Gap between bands 1 and 2 in the continuum model of graphene twisted by 1°, with a sublattice mass

Write wave vectors in the basis of two unit moiré reciprocal vectors, the second 60° anticlockwise of the first, so that G has integer entries and K = (1/3, 1/3). In one valley and in meV, layer 1 has 300 σ·p + 30 σz with p = k + G + K, and layer 2 has 300 σ·p − 15 σz with p = k + G − K. Tunnelling from 2 to 1 is T = Σ (60 + 110 σ·n) exp(iq·r), over q = (−1/3, −1/3), (2/3, −1/3), (−1/3, 2/3), where n is q's direction turned anticlockwise by 90°. Number the bands in order as …, −1, 1, …, continuing from the bare cones. Bound Δ = min E₂(k) − max E₁(k).

Bounds, including those on ‖W‖ and |k| below, are rounded outwards (lower ones down, upper ones up). Percentages and bounds on Δ come from the printed numbers.

T is 60 times one sum of three phases on its diagonal, and 110 times two others off it, and the three sums' squared sizes add up to 9. So W, which is all of H but the kinetic term, has ‖W‖ ≤ 3√(60² + 110²) + 30 ≤ 406.

H has no lowest level, so a truncated matrix A gives no bound by itself. In the window |E| < 120, and for |k| ≤ 0.578, an omitted wave keeps a margin d = 300(|G ± K| − 0.578) − 406 − 120. If every d is positive, the omitted block of H − E has an inverse between ±1/d, even while W is being switched on. So by the Schur complement, with N states kept, bands 1 and 2 lie between levels N/2 + 1 and N/2 + 2 of A − R and the same levels of A + R, where R = Σ W|p⟩⟨p|W/d over the omitted states. A bound counts only if it falls inside the window. Where a coarse search puts the edges:

states | least d | E₁ at Γ, in A | certified | E₂ at (1/18, 1/18), in A | certified
24 | 300(√(7/3) − 0.578) − 526 ≈ −241 | 12.52 | no bound | 51.83 | no bound
48 | 300(√(13/3) − 0.578) − 526 ≈ −75 | 12.26 | no bound | 50.40 | no bound
108 | 300(√(25/3) − 0.578) − 526 ≈ 167 | 12.091 | [12.062, 12.120] | 50.323 | [50.298, 50.345]
168 | 300(√(37/3) − 0.578) − 526 ≈ 354 | 12.091 | [12.090, 12.091] | 50.322 | [50.321, 50.323]

In A, E₁ is too high with 24 or 48 states, and E₂ is too high with 24 or 48 states. Threefold rotations leave 1/3 of the zone, a polygon with corners Γ = (0, 0), M′ = (1/2, −1/2), M = (0, 1/2), K′ = (2/3, −1/3) and K = (1/3, 1/3).

k | bare cones | E₁ | E₂
Γ | 173, 173 | [12.0, 12.1] | [50.7, 50.8]
M′ | 87, 87 | [4.9, 5.0] | [101.5, 101.6]
K | 0, 173 | [3.8, 4.0] | [102.3, 102.4]
K′ | 0, 173 | [4.1, 4.2] | [101.4, 101.5]

A is affine in k. On a triangle, the top Ritz value of A + R in the centre's states up to band 1 is convex, and so greatest at a corner. Six triangles give E₁ ≤ 32.7:

corners | top Ritz value there
Γ, M, (1/6, 1/6) | 32.7, 16.4, 8.1
Γ, (1/3, −1/6), K | 28.0, 21.8, 27.6
Γ, M′, (1/3, −1/6) | 32.7, 16.3, 8.0
(1/6, 1/6), M, K | 10.2, 10.4, 9.1
(1/3, −1/6), M′, K′ | 10.0, 10.2, 9.8
(1/3, −1/6), K′, K | 13.7, 16.9, 30.5

For E₂, add to A − R a large multiple of the projector on the centre's states up to band 1. By its rank, the least eigenvalue is still at most the level that bounds E₂. That is concave, and so least at a corner. Six triangles give E₂ ≥ 21.4:

corners | least eigenvalue there
Γ, M, (1/6, 1/6) | 24.6, 92.7, 69.8
Γ, (1/3, −1/6), K | 21.4, 52.1, 84.9
Γ, M′, (1/3, −1/6) | 24.7, 92.8, 69.6
(1/6, 1/6), M, K | 70.8, 94.8, 97.7
(1/3, −1/6), M′, K′ | 70.5, 94.8, 96.7
(1/3, −1/6), K′, K | 63.6, 87.6, 75.3

Conversely, E₁ ≥ 12.0904 at Γ and E₂ ≤ 49.1346 at about (0.065, 0.003), found by the bisection below, so Δ ≤ 37.0442. The slack is the distance to that, as a share of its size. Now bisect the worst cell repeatedly, each half keeping its parent's bound if that is better.

triangles | max E₁ ≤ | min E₂ ≥ | Δ ≥ | slack | time
6 + 6 | 32.7 | 21.4 | −11.3 | 131% | 0.5 s
24 + 24 | 15.5 | 47.6 | 32.1 | 13% | 2.3 s
100 + 100 | 12.0917 | 49.1265 | 37.0348 | 0.025% | 9.7 s

So 37.0348 ≤ Δ ≤ 37.0442 meV. Discarding the cells whose bounds rule them out puts the maximum within 0.019 of Γ and the minimum within 0.040 of (0.065, 0.003), up to symmetry, so the gap is indirect.